H₅⁴⁺ as a regular pentagon, lowest π state: a two-sided bound from Temple's inequality, with the next level bounded by Sturmians

An electron moves around these fixed nuclei, with positions (x, y, z) in bohr:
  1: charge 1 at (2.04, 0, 0)
  2: charge 1 at (0.63, 1.94, 0)
  3: charge 1 at (−1.65, 1.2, 0)
  4: charge 1 at (−1.65, −1.2, 0)
  5: charge 1 at (0.63, −1.94, 0)
E is the lowest level that is odd in z. In atomic units, without the constant repulsion between the nuclei, H = −∇²/2 + V, where V is the sum over the nuclei of −(charge)/(distance from the nucleus). The lowest such state is χ = z times a positive function, as it has no nodes beyond those that its symmetry forces. Since ∇²χ = 0, ∇²(χf) = χΔf, where Δf = ∇²f + 2∇χ·∇f/χ.
A variational calculation with many Gaussians gives E ≈ −1.3339 (computed). It guides the search, but the proof does not rely on it. The task is to bound E from both sides, without a basis set. Proved bounds are rounded outwards at each step, and the window comes from the printed bounds.

Let E₁ be the next level among states that are odd in z and even in y, as the lowest one is. On these states (H − E)(H − E₁) ≥ 0, as no level lies between. For a trial state with mean ⟨H⟩ < E₁ and variance σ² = ⟨H²⟩ − ⟨H⟩², that gives
  ⟨H⟩ − σ²/(E₁ − ⟨H⟩) ≤ E ≤ ⟨H⟩ (Temple's inequality).
E₁ may be replaced by a proved lower bound that is still above ⟨H⟩, but not by a variational estimate, which is too high. So first bound E₁ from below.

Let T = (k² − ∇²)/2. By the Birman–Schwinger principle, H has as many levels below −k²/2 as −kT⁻¹V has eigenvalues above k. For one nucleus of charge Z, that operator's eigenvalues are Z/n, and its eigenfunctions are the Sturmians of shell n, which are hydrogen-like orbitals that all have the exponent k. Keep the shells n ≤ N on each nucleus, and raise its other eigenvalues to Z/(N + 1). In the inner product ⟨f|T|g⟩, that gives
  −kT⁻¹V ≤ C + F,
where the number C is the sum of Z/(N + 1) over the nuclei, and F is the sum of Z(1/n − 1/(N + 1)) times the projection on each shell that is kept. F has finite rank, so its eigenvalues are those of a small matrix of the Sturmians' overlaps. These are polynomials times exponentials, such as (1 + kR) exp(−kR) for two 1s Sturmians a distance R apart. If C plus F's second largest eigenvalue on these states is at most k, then E₁ ≥ −k²/2. Here are the smallest such k, rounded up, as shells are added:
  N | size of the matrix | C | k | F's two largest eigenvalues | −k²/2, rounded down
  2 | 3 | 1.667 | 1.85 | 0.220, 0.176 | −1.712
  3 | 11 | 1.250 | 1.56 | 0.472, 0.309 | −1.217
At k = 1.56, the condition was verified in interval arithmetic, which proves E₁ ≥ −1.217.

Terms that are alike share a coefficient, and are written as sums:
  Σ is over all the nuclei
  Σ_K is over the pairs (1, 2), (1, 5), (2, 3), (3, 4) and (4, 5), 2.4 apart
Inside a sum, a is the electron's distance from the first nucleus and b from the second. So |∇a| = 1 and Δa = 4/a, and c = ∇a·∇b is the cosine of the angle between the directions to the two nuclei. Also r² = x² + y² + z².

Now take ψ = χP, with P a combination of Slater-like functions, so that Hψ = χ(VP − ΔP/2). The variance is the mean square of Hψ/ψ − ⟨H⟩, the deviation of the local energy. The tables of regions show where that is large, but do not steer the search. Each round scans a fixed list of functions, with exponents and constants sized from the variational calculation, skipping any that are nearly combinations of those in use. Of the candidates that do not raise ⟨H⟩ too far, it keeps the one that gives the least σ². The others shown are sampled afterwards, favouring a low σ² or ⟨H⟩ but leaving out near-ties with the one kept. These rounds are only computed, and the last state is then treated rigorously.

Using the computed E, draw an exponent at random near 0.9√(−2E), and round it. Start with equal orbitals on all the nuclei, P = Σ(exp(−1.4a)).
Then ⟨H⟩ ≈ −1.2257 and σ² ≈ 0.23. Temple's correction is about 0.23/0.0087 ≈ 26.

Round 1. The variance comes from these regions:
  region | probability | share of σ² | mean deviation there
  within 1 of a nucleus | 11% | 72% | 0.9
  in between | 82% | 27% | −0.11
  over 3 from every nucleus | 7% | 1% | −0.15
Some of the candidates have these Laplacians:
  f = Σ_K(exp(−a − b)), Δf = Σ_K((−4/a − 4/b + 2 + 2c) exp(−a − b)).
  f = Σ_K(exp(−1.12a − 0.28b) + exp(−0.28a − 1.12b)), Δf = Σ_K((−4.48/a − 1.12/b + 0.0784(17 + 8c)) exp(−1.12a − 0.28b) + (−1.12/a − 4.48/b + 0.0784(17 + 8c)) exp(−0.28a − 1.12b)).
  f = Σ_K(exp(−0.7a − 0.7b)), Δf = Σ_K((−2.8/a − 2.8/b + 0.98(1 + c)) exp(−0.7a − 0.7b)).
  f = Σ(a exp(−4a)), Δf = Σ((4/a − 24 + 16a) exp(−4a)).
  f = exp(−1.4√(5 + r²)), Δf = (1.96r²/(5 + r²) + 1.4r²/((5 + r²)√(5 + r²)) − 7/√(5 + r²)) exp(−1.4√(5 + r²)).
  f = Σ(a² exp(−4a)), Δf = Σ((10 − 32a + 16a²) exp(−4a)).
With the coefficients that minimize σ² for each of the 40 candidates, the results include:
  function | its coefficient | ⟨H⟩ | σ²
  Σ_K(exp(−a − b)) | 2.3 | −1.2264 | 0.220
  Σ_K(exp(−1.12a − 0.28b) + exp(−0.28a − 1.12b)) | −1.2 | −1.3191 | 0.0189
  Σ_K(exp(−0.7a − 0.7b)) | −7.4 | −1.3200 | 0.0177
  Σ(a exp(−4a)) | −2.5 | −1.2645 | 0.136
  exp(−1.4√(5 + r²)) | 40 | −1.3292 | 0.00960
  Σ(a² exp(−4a)) | −0.91 | −1.2356 | 0.227
Keep exp(−1.4√(5 + r²)). Rounded, P = Σ(exp(−1.4a)) + 40 exp(−1.4√(5 + r²)).
Then ⟨H⟩ ≈ −1.329 and σ² ≈ 0.0096. Temple's correction is about 0.0096/0.11 ≈ 0.087.

Round 2. The variance comes from these regions:
  region | probability | share of σ² | mean deviation there
  within 1 of a nucleus | 4% | 28% | −0.02
  in between | 84% | 67% | −0.01
  over 3 from every nucleus | 12% | 5% | 0.06
Some of the candidates have these Laplacians:
  f = z² exp(−2√(5 + r²)), Δf = (6 + 4r²z²/(5 + r²) + 2r²z²/((5 + r²)√(5 + r²)) − 18z²/√(5 + r²)) exp(−2√(5 + r²)).
  f = exp(−2√(5 + r²)), Δf = (4r²/(5 + r²) + 2r²/((5 + r²)√(5 + r²)) − 10/√(5 + r²)) exp(−2√(5 + r²)).
  f = Σ_K((a − b) exp(−1.4a) + (b − a) exp(−1.4b)), Δf = Σ_K((4/a − 4/b − 8.4 + 5.6b/a + 1.96a − 1.96b + 2.8c) exp(−1.4a) + (−4/a + 4/b − 8.4 + 5.6a/b − 1.96a + 1.96b + 2.8c) exp(−1.4b)).
With the coefficients that minimize σ² for each of the 39 candidates, the results include:
  function | its coefficient | ⟨H⟩ | σ²
  Σ_K(exp(−1.12a − 0.28b) + exp(−0.28a − 1.12b)) | −1.6 | −1.33328 | 7.73×10⁻⁴
  z² exp(−2√(5 + r²)) | −7.5 | −1.33061 | 0.00833
  exp(−2√(5 + r²)) | −29 | −1.32830 | 0.00907
  Σ_K(exp(−0.7a − 0.7b)) | 79 | −1.33322 | 9.42×10⁻⁴
  Σ_K((a − b) exp(−1.4a) + (b − a) exp(−1.4b)) | 0.14 | −1.33331 | 8.04×10⁻⁴
Keep Σ_K(exp(−1.12a − 0.28b) + exp(−0.28a − 1.12b)). Rounded, P = Σ(exp(−1.4a)) − 20 exp(−1.4√(5 + r²)) − 1.64 Σ_K(exp(−1.12a − 0.28b) + exp(−0.28a − 1.12b)).
Then ⟨H⟩ ≈ −1.3333 and σ² ≈ 7.7×10⁻⁴. Temple's correction is about 7.7×10⁻⁴/0.12 ≈ 0.0064.

Round 3. The variance comes from these regions:
  region | probability | share of σ² | mean deviation there
  within 1 of a nucleus | 5% | 8% | 0.002
  in between | 84% | 68% | −0.005
  over 3 from every nucleus | 11% | 24% | 0.035
Some of the candidates have these Laplacians:
  f = Σ(a² exp(−1.4a)), Δf = Σ((10 − 11.2a + 1.96a²) exp(−1.4a)).
  f = Σ(exp(−1.4a)/(2 + a)), Δf = Σ((−5.6/(a(2 + a)) + 1.96/(2 + a) − 4/(a(2 + a)²) + 2.8/(2 + a)² + 2/(2 + a)³) exp(−1.4a)).
  f = Σ_K(ab exp(−0.7a − 0.7b)), Δf = Σ_K((4a/b + 4b/a − 1.4a(3 + c) − 1.4b(3 + c) + 2c + 0.98ab(1 + c)) exp(−0.7a − 0.7b)).
  f = Σ_K(b exp(−1.4a) + a exp(−1.4b)), Δf = Σ_K((4/b − 5.6b/a + 1.96b − 2.8c) exp(−1.4a) + (4/a − 5.6a/b + 1.96a − 2.8c) exp(−1.4b)).
  f = Σ_K(b² exp(−1.4a) + a² exp(−1.4b)), Δf = Σ_K((10 − 5.6b²/a + 1.96b² − 5.6bc) exp(−1.4a) + (10 − 5.6a²/b + 1.96a² − 5.6ac) exp(−1.4b)).
With the coefficients that minimize σ² for each of the 37 candidates, the results include:
  function | its coefficient | ⟨H⟩ | σ²
  Σ(a² exp(−1.4a)) | 0.022 | −1.33376 | 5.67×10⁻⁴
  Σ(exp(−1.4a)/(2 + a)) | −0.27 | −1.33339 | 7.35×10⁻⁴
  Σ_K(ab exp(−0.7a − 0.7b)) | 0.026 | −1.33376 | 5.65×10⁻⁴
  Σ_K((a − b) exp(−1.4a) + (b − a) exp(−1.4b)) | 0.44 | −1.33330 | 7.46×10⁻⁴
  Σ_K(b exp(−1.4a) + a exp(−1.4b)) | 0.050 | −1.33364 | 6.36×10⁻⁴
  Σ_K(b² exp(−1.4a) + a² exp(−1.4b)) | 0.0094 | −1.33376 | 5.30×10⁻⁴
Keep Σ_K(b² exp(−1.4a) + a² exp(−1.4b)). Rounded, P = Σ(exp(−1.4a)) − 24 exp(−1.4√(5 + r²)) − 1.84 Σ_K(exp(−1.12a − 0.28b) + exp(−0.28a − 1.12b)) + 0.009 Σ_K(b² exp(−1.4a) + a² exp(−1.4b)).
Then ⟨H⟩ ≈ −1.3337 and σ² ≈ 5.3×10⁻⁴. Temple's correction is about 5.3×10⁻⁴/0.12 ≈ 0.0044.

Round 4. The variance comes from these regions:
  region | probability | share of σ² | mean deviation there
  within 1 of a nucleus | 5% | 15% | 0.013
  in between | 85% | 75% | −0.003
  over 3 from every nucleus | 10% | 10% | 0.020
Some of the candidates have these Laplacians:
  f = Σ_K((a² − b²) exp(−2a) + (b² − a²) exp(−2b)), Δf = Σ_K((−16a + 8b²/a + 4a² − 4b² + 8bc) exp(−2a) + (8a²/b − 16b − 4a² + 8ac + 4b²) exp(−2b)).
With the coefficients that minimize σ² for each of the 34 candidates, the results include:
  function | its coefficient | ⟨H⟩ | σ²
  Σ_K(exp(−a − b)) | 1.2 | −1.33383 | 3.54×10⁻⁴
  Σ_K((a² − b²) exp(−2a) + (b² − a²) exp(−2b)) | −0.018 | −1.33377 | 5.17×10⁻⁴
Keep Σ_K(exp(−a − b)). Rounded, P = Σ(exp(−1.4a)) − 21 exp(−1.4√(5 + r²)) − 2.1 Σ_K(exp(−1.12a − 0.28b) + exp(−0.28a − 1.12b)) + 0.0174 Σ_K(b² exp(−1.4a) + a² exp(−1.4b)) + 1.2 Σ_K(exp(−a − b)).
Then ⟨H⟩ ≈ −1.3338 and σ² ≈ 3.6×10⁻⁴. Temple's correction is about 3.6×10⁻⁴/0.12 ≈ 0.0030.
In one more round, the best candidate cuts σ² by less than 13%, so stop here.

For the last state kept, integration with interval arithmetic on boxes, with separate bounds at the nuclei and far away, gives −1.33403 ≤ ⟨H⟩ ≤ −1.33363 and σ² ≤ 3.69×10⁻⁴. Temple's correction is at most 3.69×10⁻⁴/0.116 ≤ 0.00319, which proves −1.33722 ≤ E ≤ −1.33363, a window of 0.0036.